Testing a local energy with a kink for a linear-plus-quadratic potential on the line

A particle on the line has H = −d²/dx² + V with V = 4x² − |x| (ħ²/2m = 1). E₀ is its lowest energy. It is claimed that ξ = exp(|x|/2 − x²) has Hξ/ξ ≥ C = 7/4 for x ≠ 0, and hence that E₀ ≥ C. Check the argument and its conclusion.

Bounds are rounded outwards (lower ones down, upper ones up). Gaps and percentages come from the rounded numbers as printed.

The ground state has no node, so work among even states. By symmetry all formulas are written for x > 0.

With W = −ξ′/ξ = 2x − 1/2 and U = V + W′ − W²,
  W′ = 2 and W² = 4x² − 2x + 1/4
  U = x + 7/4
  U − 7/4 = x ≥ 0
so the premise is right. But W jumps from 1/2 to −1/2 at the origin, which adds −δ(x) to U. The argument proves only H + δ(x) ≥ 7/4.

The state ψ = e^(−a²x²/2) has ⟨xⁿ⁺²⟩/⟨xⁿ⟩ = (n + 1)/(2a²) and ⟨x⟩ = 1/(√π·a), and kinetic energy a²/2. So ⟨H⟩ = a²/2 + 2/a² − 1/(√π·a), which has a minimum near a = 1.34, and a = 4/3 gives E₀ ≤ 8/9 + 9/8 − 3/(4√π) = 145/72 − 3/(4√π) < 1.5908. That is less than C, so the conclusion is false.

A valid lower bound. For real W(x), integrating ‖ψ′ + Wψ‖² by parts gives H = A†A + U, with A = d/dx + W and U = V + W′ − W² (W(0) = 0 leaves no boundary term). As A†A ≥ 0, E₀ ≥ inf U, and a number lies under U if the difference can be written with no negative term. With W = ax, U = (4 − a²)x² − x + a, and inf U is largest near a = 1.75. For W = 5x/3,
  W′ = 5/3 and W² = 25x²/9
  U = 11x²/9 − x + 5/3
  U − 35/24 = 11x²/9 − x + 5/24 = (6/5)(x − 5/12)² + x²/45 ≥ 0
so E₀ ≥ 35/24 > 1.4583.

So 1.4583 ≤ E₀ ≤ 1.5908, a gap of 8.0% of the zero-point energy (1.65). Numerically (uncertified) E₀ ≈ 1.58992. On the same scale the lower bound misses it by 8.0%, and the upper by 0.053%. C = 1.75 lies above the numerical E₀ by 9.7% of that scale.